Density-matrix bounds for thioacrolein (H₂CCHCHS) as the C1–C2 bond stretches, (8e, 8o)

The model geometry is planar Cs, with these bond lengths in Å: C1–C2 1.35; C2–C3 1.45; C3–S 1.63; C1–H1 1.09; C1–H2 1.09; C2–H3 1.09; C3–H4 1.10. Angles: C3–C2–C1 122°, S–C3–C2 125°, H3–C2–C1 121°, H1–C1–C2 122°, H2–C1–C2 121°, H4–C3–C2 115°. Dihedrals: S–C3–C2–C1 180°, C3–C2–C1–H1 180°. From there C1–C2 is set to r = 1.1, 1.35, 1.6, 2, 2.3, 2.7 and 3.4 Å, the pieces moving rigidly. At each point H is the Coulomb Hamiltonian of 8 electrons in the 8 natural orbitals of a ¹A′ CASSCF/6-31G solution, with 15 inner orbitals (14 a′, 1 a″) kept full. This finite model is defined by its integrals in double precision, and its lower bounds say nothing about the continuum.

Orbitals at 1.35 Å (Cs labels; main atomic weights):
1 (a′): σ(C–C); C2 2s 26%, C1 2p 25%, C2 2p 20%
2 (a′): σ(C–C); C2 2p 48%, C3 2p 23%
3 (a″): π(C–C); C2 2p 41%, C1 2p 26%, C3 2p 24%
4 (a″): π(C3–S); S 3p 51%, C1 2p 21%
5 (a″): π*(C3–S); S 3p 35%, C3 2p 33%, C1 2p 27%
6 (a″): π*(C–C); C2 2p 45%, C1 2p 26%
7 (a′): σ*(C–C); C2 2s 37%, C3 2p 17%, C2 2p 14%
8 (a′): σ*(C–C); C2 2p 46%, C1 2p 17%, C1 2s 15%

E(r) is H's lowest singlet eigenvalue, in millihartree (mEh) from −513.321 hartree. The correlation energy will mean its depth below the restricted Hartree–Fock solution of H that is reached from Φ, the closed-shell determinant of these orbitals with most weight in that state. How do the lower bounds hold up along this path, and do MP2 or coupled cluster fall below them?

Energy bounds are rounded outwards (lower ones down, upper ones up), and MP2, CCSD and CCSD(T) energies towards E. The bounds' gaps, and the percentages that follow, come from the printed numbers.

⟨H⟩ is linear in the one- and two-electron density matrices (the moments), so its minimum under conditions that every state obeys is a lower bound, here certified in interval arithmetic. The minimizing moments are called the optimum. With annihilators a, occupations n = a†a and their total N, ⟨B†B⟩ ≥ 0 for any linear combination B of monomials aa (D), a†a† (Q) or a†a (G). For aaa (T1) or a†aa (T2), the three-electron terms cancel in ⟨B†B + BB†⟩ ≥ 0. The moments are spin-invariant, and obey the sum rules ⟨X(N − 8)⟩ = ⟨XS_z⟩ = 0 for X = 1 or a†a.

Full CI gives the trial state Ψ (¹A′), which is numerically exact, so the gaps below are the lower bounds' own slack.
r | natural occupations | weight of Φ | correlation energy | E ≤
1.1 Å | 1.99 1.98 1.96 1.88 0.13 0.04 0.02 0.01 | 0.91 | 92.7 | 11.192
1.35 Å | 1.98 1.98 1.93 1.86 0.15 0.07 0.02 0.02 | 0.88 | 112 | −113.059
1.6 Å | 1.98 1.96 1.91 1.77 0.24 0.08 0.04 0.02 | 0.82 | 139 | −80.369
2 Å | 1.98 1.90 1.90 1.51 0.49 0.10 0.10 0.02 | 0.67 | 192 | 15.494
2.3 Å | 1.98 1.89 1.79 1.31 0.69 0.21 0.11 0.02 | 0.54 | 230 | 67.826
2.7 Å | 1.98 1.89 1.54 1.13 0.87 0.46 0.12 0.02 | 0.37 | 244 | 104.620
3.4 Å | 1.98 1.88 1.20 1.03 0.97 0.80 0.12 0.02 | 0.23 | 260 | 120.970

Lower bounds, with each gap as a share of the correlation energy:
r | DQ | DQG | DQG+T1 | DQG+T1+T2
1.1 Å | −322 (359%) | 0.47 (12%) | 8.10 (3.3%) | 10.936 (0.28%)
1.35 Å | −675 (502%) | −127.22 (13%) | −117.27 (3.8%) | −113.531 (0.42%)
1.6 Å | −888 (581%) | −98.29 (13%) | −86.01 (4.1%) | −81.209 (0.60%)
2 Å | −1114 (588%) | −6.9 (12%) | 7.84 (4.0%) | 13.891 (0.83%)
2.3 Å | −1183 (544%) | 45.4 (9.8%) | 59.89 (3.5%) | 65.970 (0.81%)
2.7 Å | −1227 (546%) | 84.3 (8.3%) | 97.94 (2.7%) | 103.135 (0.61%)
3.4 Å | −1273 (536%) | 105.45 (6.0%) | 116.34 (1.8%) | 120.134 (0.32%)
mean seconds | 0.2 | 0.3 | 0.8 | 6.0

Next is the DQG optimum, uncertified. An eigenvalue is the least value of a condition's mean square over B with coefficients of norm 1 (– if above −10⁻⁵).
r | DQG gap | largest difference from Ψ's occupations | T1 eigenvalue | T2 eigenvalue | gap closed by T1
1.1 Å | 10.722 | 0.0090 | −0.0068 | −0.012 | 71%
1.35 Å | 14.161 | 0.022 | −0.0092 | −0.014 | 70%
1.6 Å | 17.921 | 0.028 | −0.011 | −0.017 | 69%
2 Å | 22.394 | 0.012 | −0.020 | −0.027 | 66%
2.3 Å | 22.426 | 0.042 | −0.032 | −0.044 | 65%
2.7 Å | 20.32 | 0.040 | −0.037 | −0.060 | 67%
3.4 Å | 15.52 | 0.051 | −0.044 | −0.080 | 70%

At 1.35 Å, Ψ has the leading weights |22220000⟩ 0.877, |22202000⟩ 0.049, |22111100⟩ 0.028 (digits are occupations of that point's natural orbitals, in order). The DQG optimum violates T1, for example on orbitals 3 [π(C–C)], 4 [π(C3–S)] and 6 [π*(C–C)]. Take B₁ = a₆↑a₄↓a₄↑ and B₂ = a₆↑a₃↓a₃↑ (braces are anticommutators).
rounded mean of | Ψ | DQG
{B₁†, B₁} = n₄↑n₄↓n₆↑ + (1−n₄↑)(1−n₄↓)(1−n₆↑) = 1 − n₄↑ − n₄↓ − n₆↑ + n₄↑n₄↓ + n₄↑n₆↑ + n₄↓n₆↑ | 0.0623 | 0.0687
{B₂†, B₂} = n₃↑n₃↓n₆↑ + (1−n₃↑)(1−n₃↓)(1−n₆↑) | 0.0102 | 0.0043
{B₁†, B₂} = [n₆↑ + (1−n₆↑)]a†₄↑a†₄↓a₃↓a₃↑ = a†₄↑a†₄↓a₃↓a₃↑ | 0.0193 | 0.0226
In the last column the cross term's size exceeds the Cauchy–Schwarz limit √(0.0687×0.0043) = 0.0172. For B = B₁ − 3B₂, ⟨B†B + BB†⟩ = 0.0687 + 9×0.0043 − 6×0.0226 = −0.0282, against 0.0383 in Ψ. Alone, this 2×2 block gives E ≥ −127.18, closing 0.3% of the gap.

That optimum also violates T2, for example on orbitals 3 [π(C–C)], 4 [π(C3–S)] and 5 [π*(C3–S)]. Take B₁ = a†₄↓a₅↑a₃↑ and B₂ = a†₃↓a₅↑a₄↑.
rounded mean of | Ψ | DQG
{B₁†, B₁} = n₃↑(1−n₄↓)n₅↑ + (1−n₃↑)n₄↓(1−n₅↑) = n₄↓ − n₃↑n₄↓ + n₃↑n₅↑ − n₄↓n₅↑ | 0.0628 | 0.0679
{B₂†, B₂} = (1−n₃↓)n₄↑n₅↑ + n₃↓(1−n₄↑)(1−n₅↑) | 0.0104 | 0.0058
{B₁†, B₂} = −[n₅↑ + (1−n₅↑)]a†₃↑a†₃↓a₄↓a₄↑ = −a†₃↑a†₃↓a₄↓a₄↑ | −0.0193 | −0.0226
In the last column the cross term's size exceeds the Cauchy–Schwarz limit √(0.0679×0.0058) = 0.0198. For B = B₁ + 3B₂, ⟨B†B + BB†⟩ = 0.0679 + 9×0.0058 − 6×0.0226 = −0.0155, against 0.0406 in Ψ. Alone, this 2×2 block gives E ≥ −127.20, closing 0.1% of the gap.

At 2.3 Å, where the DQG gap is largest in mEh, Ψ has the leading weights |22220000⟩ 0.536, |22202000⟩ 0.251, |22111100⟩ 0.049. The DQG optimum violates T2, for example on orbitals 3 [σ(C1–C2)], 4 [π(C1–C2)], 5 [π*(C1–C2)] and 6 [σ*(C1–C2)]. Take B₁ = a†₄↓a₅↑a₃↑ and B₂ = a†₃↓a₆↑a₃↑.
rounded mean of | Ψ | DQG
{B₁†, B₁} = n₃↑(1−n₄↓)n₅↑ + (1−n₃↑)n₄↓(1−n₅↑) = n₄↓ − n₃↑n₄↓ + n₃↑n₅↑ − n₄↓n₅↑ | 0.322 | 0.314
{B₂†, B₂} = n₃↑(1−n₃↓)n₆↑ + (1−n₃↑)n₃↓(1−n₆↑) | 0.037 | 0.016
{B₁†, B₂} = −[n₃↑ + (1−n₃↑)]a†₃↓a†₅↑a₆↑a₄↓ = −a†₃↓a†₅↑a₆↑a₄↓ | −0.095 | −0.098
In the last column the cross term's size exceeds the Cauchy–Schwarz limit √(0.314×0.016) = 0.071. For B = B₁ + 3B₂, ⟨B†B + BB†⟩ = 0.314 + 9×0.016 − 6×0.098 = −0.130, against 0.085 in Ψ. Alone, this 2×2 block gives E ≥ 46.3, closing 4.0% of the gap.

That optimum also violates T1, for example on orbitals 3 [σ(C1–C2)], 4 [π(C1–C2)] and 6 [σ*(C1–C2)]. For B = a₆↑a₄↑a₃↑, {B†, B} = n₃↑n₄↑n₆↑ + (1−n₃↑)(1−n₄↑)(1−n₆↑) = 1 − n₃↑ − n₄↑ − n₆↑ + n₃↑n₄↑ + n₃↑n₆↑ + n₄↑n₆↑ has the mean 0.003 in Ψ, but −0.008 in that optimum. Alone, this inequality gives E ≥ 45.7, closing 1.3% of the gap.

At 3.4 Å, Ψ has the leading weights |22220000⟩ 0.226, |22202000⟩ 0.208, |22111100⟩ 0.207. The DQG optimum violates T2, for example on orbitals 3 [σ(C1–C2)], 4 [π(C1–C2)], 5 [π*(C1–C2)] and 6 [σ*(C1–C2)]. Take B₁ = a†₄↓a₅↑a₃↑ and B₂ = a†₃↓a₆↑a₃↑.
rounded mean of | Ψ | DQG
{B₁†, B₁} = n₃↑(1−n₄↓)n₅↑ + (1−n₃↑)n₄↓(1−n₅↑) = n₄↓ − n₃↑n₄↓ + n₃↑n₅↑ − n₄↓n₅↑ | 0.377 | 0.449
{B₂†, B₂} = n₃↑(1−n₃↓)n₆↑ + (1−n₃↑)n₃↓(1−n₆↑) | 0.156 | 0.033
{B₁†, B₂} = −[n₃↑ + (1−n₃↑)]a†₃↓a†₅↑a₆↑a₄↓ = −a†₃↓a†₅↑a₆↑a₄↓ | −0.232 | −0.185
In the last column the cross term's size exceeds the Cauchy–Schwarz limit √(0.449×0.033) = 0.122. For B = B₁ + 2B₂, ⟨B†B + BB†⟩ = 0.449 + 4×0.033 − 4×0.185 = −0.159, against 0.073 in Ψ. Alone, this 2×2 block, the better of two tried, gives E ≥ 105.80, closing 2.3% of the gap.

MP2, CCSD (iterated from the CISD amplitudes) and CCSD(T) are floating-point values for the same H, on the restricted Hartree–Fock solution that Φ relaxes to. A value below a lower bound is marked with the first rung that shows it. A – means that the method was not run, the reference being too poor, or did not converge. Unmarked values lie above E.
r | HOMO–LUMO gap (hartree) | MP2 | CCSD | CCSD(T)
1.1 Å | 0.45 | 40.2 | 11.81 | 11.345
1.35 Å | 0.41 | −79.1 | −111.99 | −112.83
1.6 Å | 0.35 | −39.6 | −78.59 | −80.12
2 Å | 0.26 | 72.8 | 18.7 | 12.4 < DQG+T1+T2
2.3 Å | 0.23 | 199.9 | 79.4 | −34.9 < DQG
2.7 Å | 0.26 | 296.6 | – | –
3.4 Å | 0.26 | 335.8 | – | –
CCSD(T) is below this H's exact energy at 2 Å and 2.3 Å, at 2.3 Å by at least 65.970 − (−34.9) = 100.87 mEh (44% of the correlation energy).

One point's lower bound and another's upper bound enclose E(3.4 Å) − E(1.35 Å), which the trial energies put at 234.029.
conditions | at least | at most | width over that
DQG | 105.45 − (−113.059) = 218.509 | 120.970 − (−127.22) = 248.19 | 13%
DQG+T1 | 116.34 − (−113.059) = 229.399 | 120.970 − (−117.27) = 238.24 | 3.8%
DQG+T1+T2 | 120.134 − (−113.059) = 233.193 | 120.970 − (−113.531) = 234.501 | 0.56%
DQG proves that 1.35 Å is the lowest of these points in this orbital space, whereas DQ cannot rule out 1.1 Å, 1.6 Å, 2 Å, 2.3 Å, 2.7 Å or 3.4 Å.